Lattice gas on a chain with the infinite-range repulsion 1296/r⁴, altered at short range

Each site of an infinite chain holds at most one classical particle, and every pair at distance r costs V(r) = 1296/r⁴, except that V(2) = 5 and V(3) = 5. Bound the least energy per site, E₀, over all configurations of density θ = 3/11, 3/10, 5/9 or 3/5.

Bounds, including those on the terms of a sum, are rounded outwards (lower ones down, upper ones up). Gaps come from the printed bounds.

Number the particles along the chain. The distance from one to its k-th successor is an integer with mean k/θ. If a potential U is convex, Jensen's inequality says that it costs least when that distance takes only the two nearest integers. Summing over k gives Hubbard's lower bound.

Here V = 1296, 5, 5, 81/16, 2.0736, 1, … is not convex, as its second difference is −3.0514 at r = 4. The greatest convex U below V differs from it in U(3) = 4, U(4) = 3 and U(5) = 2.

Another bound treats distances below R exactly, by a linear program over the frequencies of R-site windows. The positive tail can be dropped, or kept as a convex potential by extending it linearly inwards. For R = 4 the extension is 14.0292, 11.0403 and 8.0514 at r = 1, 2 and 3, which leaves 1281.9708, −6.0403 and −3.0514 for the windows. Hubbard's bound on the convex part is then added to theirs.

At θ = 3/11, k = 1 to 3 cost at least (U(3) + 2U(4))/3 ≥ 3.3333, (2U(7) + U(8))/3 ≥ 0.4653 and U(11) ≥ 0.0885 per particle. Each further 3 in k adds 11 to the distances, and all those terms add at least 0.0540. The sum, times θ, gives E₀ ≥ 1.0748. The most even pattern, 10010001000 repeated, has E ≤ 1.5408. Domains that repeat 101000010100000 on 15/22 and 1010000 on 7/22 of the chain do better, with E ≤ 1.0887. So Hubbard's bound leaves a gap of 1.3% of that energy. The table gives the lower bounds from windows, with their gaps.

R | tail dropped | tail kept
4 | 0.2272 (79%) | 0.1708 (84%)
6 | 0.8703 (20%) | 1.0815 (0.66%)
8 | 1.0139 (6.9%) | 1.0815 (0.66%)
10 | 1.0606 (2.6%) | 1.0839 (0.44%)

So 1.0839 ≤ E₀ ≤ 1.0887.

At θ = 3/10, k = 1 to 3 cost at least (2U(3) + U(4))/3 ≥ 3.6666, (U(6) + 2U(7))/3 ≥ 0.6931 and U(10) = 0.1296 per particle. Each further 3 in k adds 10 to the distances, and all those terms add at least 0.0791. The sum, times θ, gives E₀ ≥ 1.3705. The most even pattern, 1001001000 repeated, has E ≤ 1.7769. Domains that repeat 1010000 on 7/10 and 101001010000 on 3/10 of the chain do better, with E ≤ 1.4491. So Hubbard's bound leaves a gap of 5.4%.

R | tail dropped | tail kept
4 | 0.5000 (65%) | 0.5750 (60%)
6 | 1.2073 (17%) | 1.4354 (0.95%)
8 | 1.3813 (4.7%) | 1.4380 (0.77%)
10 | 1.4110 (2.6%) | 1.4459 (0.22%)

So 1.4459 ≤ E₀ ≤ 1.4491.

At θ = 5/9, k = 1 to 5 cost at least (U(1) + 4U(2))/5 = 263.2, (2U(3) + 3U(4))/5 = 3.4, (3U(5) + 2U(6))/5 = 1.6, (4U(7) + U(8))/5 ≥ 0.495 and U(9) ≥ 0.197 per particle. Each further 5 in k adds 9 to the distances, and all those terms add at least 0.246. The sum, times θ, gives E₀ ≥ 149.52. The most even pattern, 110101010 repeated, has E ≤ 150.46. No period of up to 18 sites does better. So Hubbard's bound leaves a gap of 0.62%.

R | tail dropped | tail kept
4 | 147.05 (2.3%) | 150.12 (0.23%)
6 | 149.71 (0.50%) | 150.45 (0.0066%)
8 | 150.16 (0.20%) | 150.45 (0.0066%)
10 | 150.31 (0.10%) | 150.45 (0.0066%)

So 150.45 ≤ E₀ ≤ 150.46, which meet to within rounding.

At θ = 3/5, k = 1 to 3 cost at least (U(1) + 2U(2))/3 ≥ 435.333, (2U(3) + U(4))/3 ≥ 3.666 and U(5) = 2 per particle. Each further 3 in k adds 5 to the distances, and all those terms add at least 1.303. The sum, times θ, gives E₀ ≥ 265.38. The most even pattern, 11010 repeated, has E ≤ 266.24. No period of up to 18 sites does better. So Hubbard's bound leaves a gap of 0.32%.

R | tail dropped | tail kept
4 | 262.70 (1.3%) | 265.64 (0.23%)
6 | 265.45 (0.30%) | 266.23 (0.0038%)
8 | 265.87 (0.14%) | 266.23 (0.0038%)
10 | 266.03 (0.079%) | 266.23 (0.0038%)

So 266.23 ≤ E₀ ≤ 266.24, which meet to within rounding.

The linear programs took 0.7 s.